A sum of squares for a multi-spin Ising model in a transverse field on an infinite chain with third-neighbour bonds

Each site has a spin ½ with Pauli matrices X, Y, Z, and a string is a product of these. H is the sum of h over all shifts of the site numbers. Enclose the ground-state energy per site, e₀, for
  (a) h = 3Z₁Z₂Z₃Z₄ + 2Z₁Z₂Z₄Z₅ − X₁
  (b) h = Z₁Z₂Z₃Z₄ + Z₁Z₂Z₄Z₅ − 5X₁
  (c) h = −Z₁Z₂Z₃Z₄ − Z₁Z₂Z₄Z₅ − X₁
  (d) h = 3Z₁Z₂Z₃Z₄ + 2Z₁Z₂Z₄Z₅ − 5X₁

Bounds are rounded outwards (lower ones down, upper ones up). Unless stated otherwise, percentages come from the rounded numbers as printed.

(a) Giving each term its own lowest eigenvalue, e₀ ≥ −6. The aim is to write the energy as a constant plus squares A†A, whose means cannot be negative. H is unchanged by shifts. Average the ground state over them, and write ≃ between operators that then have equal means. In A†A, two strings with real coefficients leave a cross term only if they commute, and a relative factor i reverses that. Take
  A₁ = 3 + Z₁Z₂Z₃Z₄ + 2Z₁Z₂Z₄Z₅ + 2Z₂Z₃Z₄Z₅ − X₂ − Z₂Z₄
    A₁² = 20 + 6Z₁Z₂Z₃Z₄ + 12Z₁Z₂Z₄Z₅ + 12Z₂Z₃Z₄Z₅ − 6X₂ − 6Z₂Z₄ + 6Z₁Z₃ ≃ 20 + 18Z₁Z₂Z₃Z₄ + 12Z₁Z₂Z₄Z₅ − 6X₁
Let W = A₁², and compare it with the energy term by term:
operator | coefficient in W | in 6h
Z₁Z₂Z₃Z₄ | 18 | 18
Z₁Z₂Z₄Z₅ | 12 | 12
X₁ | −6 | −6
1 | 20 | 0
So 6h ≃ W − 20. As ⟨W⟩ ≥ 0, e₀ ≥ −10/3 ≥ −3.3334.

For an upper bound, take the uniform mixture with Z₁Z₂Z₃Z₄ = Z₁Z₂Z₄Z₅ = −1, repeated every two sites. Only products of the fixed strings have nonzero means, so ⟨X₁⟩ = ⟨X₂⟩ = 0, ⟨Z₂Z₃Z₄Z₅⟩ = −1, ⟨Z₂Z₃Z₅Z₆⟩ = 1. The terms of h and of its shift by 1 give e₀ ≤ [3·(−1) + 2·(−1) + 3·(−1) + 2]/2 = −3.

Hence −3.3334 ≤ e₀ ≤ −3, a gap of 11% of the trial energy's depth below the spectrum's mean (at 0). A ring of 12 sites gives −3.045 (uncertified).

(b) Term by term, e₀ ≥ −7. Average as before. Take
  A₁ = 5Z₁Z₂Z₃Z₄ + Z₁Z₅ + Z₃Z₅ − 5iZ₁Z₂Z₃Y₄
    A₁†A₁ = 52 + 10Z₂Z₃Z₄Z₅ + 10Z₁Z₂Z₄Z₅ − 50X₄ + 2Z₁Z₃ ≃ 52 + 10Z₁Z₂Z₃Z₄ + 10Z₁Z₂Z₄Z₅ − 50X₁ + 2Z₁Z₃
Let W = A₁†A₁:
operator | in W | in 10h
Z₁Z₂Z₃Z₄ | 10 | 10
Z₁Z₂Z₄Z₅ | 10 | 10
X₁ | −50 | −50
Z₁Z₃ | 2 | 0
1 | 52 | 0
So 10h ≃ W − 52 − 2Z₁Z₃. As ⟨W⟩ ≥ 0 and no string's mean exceeds 1 in size, e₀ ≥ (−52 − 2)/10 = −27/5 = −5.4.

For an upper bound, take the state with X₁ = X₂ = 1, repeated every two sites. Then ⟨Z₁Z₂Z₃Z₄⟩ = ⟨Z₁Z₂Z₄Z₅⟩ = ⟨Z₂Z₃Z₄Z₅⟩ = ⟨Z₂Z₃Z₅Z₆⟩ = 0. The terms of h and of its shift by 1 give e₀ ≤ [−5 − 5]/2 = −5.

Hence −5.4 ≤ e₀ ≤ −5, a gap of 8.0% of the trial energy's depth below the spectrum's mean (at 0). A ring of 12 sites gives −5.051.

(c) Term by term, e₀ ≥ −3. Average as before. Take
  A₁ = Y₁Z₂Z₄Z₅ − Z₂Y₃Z₄Z₅ − 5Z₁Z₂Y₄Z₅ + 5Z₂Z₃Y₄Z₅
    A₁² = 52 − 2Y₁Y₃ − 10X₁X₄ − 10X₃X₄ − 50Z₁Z₃ ≃ 52 − 2Y₁Y₃ − 10X₁X₄ − 10X₁X₂ − 50Z₁Z₃
  A₂ = Z₂Y₃Z₄Z₅ + 4Z₁Z₂Z₄Y₅ − 5Z₂Z₃Z₄Y₅
    A₂² = 42 − 10X₃X₅ − 40Z₁Z₃ ≃ 42 − 10X₁X₃ − 40Z₁Z₃
  A₃ = 3 − 6Z₁Z₂Z₄Z₅ + 3Z₁Z₃ + iZ₁Y₂Z₄Z₅ + iZ₁Z₂Y₄Z₅ + iZ₁Z₂Z₄Y₅
    A₃†A₃ = 57 − 36Z₁Z₂Z₄Z₅ + 18Z₁Z₃ − 36Z₂Z₃Z₄Z₅ − 12X₂ − 12X₄ − 12X₅ + 2X₂X₄ + 2X₂X₅ + 2X₄X₅ ≃ 57 − 36Z₁Z₂Z₄Z₅ + 18Z₁Z₃ − 36Z₁Z₂Z₃Z₄ − 36X₁ + 2X₁X₃ + 2X₁X₄ + 2X₁X₂
Let W = A₁² + A₂² + 5A₃†A₃:
operator | in W | in 180h
Z₁Z₂Z₃Z₄ | 5·(−36) = −180 | −180
Z₁Z₂Z₄Z₅ | 5·(−36) = −180 | −180
X₁ | 5·(−36) = −180 | −180
Y₁Y₃ | −2 | 0
X₁X₄ | −10 + 5·2 = 0 | 0
X₁X₂ | −10 + 5·2 = 0 | 0
Z₁Z₃ | −50 − 40 + 5·18 = 0 | 0
X₁X₃ | −10 + 5·2 = 0 | 0
1 | 52 + 42 + 5·57 = 379 | 0
So 180h ≃ W − 379 + 2Y₁Y₃. Thus e₀ ≥ (−379 − 2)/180 = −127/60 ≥ −2.1167.

For an upper bound, take the uniform mixture with Z₁Z₂Z₃Z₄ = Z₁Z₂Z₄Z₅ = 1, repeated every two sites. Then ⟨X₁⟩ = ⟨X₂⟩ = 0, ⟨Z₂Z₃Z₄Z₅⟩ = ⟨Z₂Z₃Z₅Z₆⟩ = 1. The terms of h and of its shift by 1 give e₀ ≤ [−1 − 1 − 1 − 1]/2 = −2.

Hence −2.1167 ≤ e₀ ≤ −2, a gap of 5.8% of the trial energy's depth below the spectrum's mean (at 0). A ring of 12 sites gives −2.064. Of the unrounded lower bound's slack in that ring, in shares rounded to add up, the squares in turn hold 25%, 26%, 28%, and the leftover terms 21%.

(d) Term by term, e₀ ≥ −10. Average as before. Take
  A₁ = 5X₁ − 6X₃ + 3iZ₂Y₃Z₄Z₅ + iZ₂Y₃Z₅Z₆
    A₁†A₁ = 71 − 60X₁X₃ + 36Z₂Z₃Z₄Z₅ + 12Z₂Z₃Z₅Z₆ + 6Z₄Z₆ ≃ 71 − 60X₁X₃ + 36Z₁Z₂Z₃Z₄ + 12Z₁Z₂Z₄Z₅ + 6Z₁Z₃
  A₂ = 9 + Z₁Z₂Z₃Z₄ + 3Z₁Z₂Z₄Z₅ + 3Z₂Z₃Z₄Z₅ − 5X₂ − 3X₄ − Z₂Z₄
    A₂² = 135 + 18Z₁Z₂Z₃Z₄ + 54Z₁Z₂Z₄Z₅ + 54Z₂Z₃Z₄Z₅ − 90X₂ − 54X₄ − 18Z₂Z₄ + 16Z₁Z₃ + 30X₂X₄ ≃ 135 + 72Z₁Z₂Z₃Z₄ + 54Z₁Z₂Z₄Z₅ − 144X₁ − 2Z₁Z₃ + 30X₁X₃
Let W = A₁†A₁ + 2A₂²:
operator | in W | in 60h
Z₁Z₂Z₃Z₄ | 36 + 2·72 = 180 | 180
Z₁Z₂Z₄Z₅ | 12 + 2·54 = 120 | 120
X₁ | 2·(−144) = −288 | −300
X₁X₃ | −60 + 2·30 = 0 | 0
Z₁Z₃ | 6 + 2·(−2) = 2 | 0
1 | 71 + 2·135 = 341 | 0
So 60h ≃ W − 341 − 12X₁ − 2Z₁Z₃. Thus e₀ ≥ (−341 − 12 − 2)/60 = −71/12 ≥ −5.9167.

For an upper bound, take the state with X₁ = X₂ = 1, repeated every two sites. Then ⟨Z₁Z₂Z₃Z₄⟩ = ⟨Z₁Z₂Z₄Z₅⟩ = ⟨Z₂Z₃Z₄Z₅⟩ = ⟨Z₂Z₃Z₅Z₆⟩ = 0. The terms of h and of its shift by 1 give e₀ ≤ [−5 − 5]/2 = −5.

Hence −5.9167 ≤ e₀ ≤ −5, a gap of 18% of the trial energy's depth below the spectrum's mean (at 0). A ring of 12 sites gives −5.352. The squares hold 28%, 64%, and the leftover terms 8%.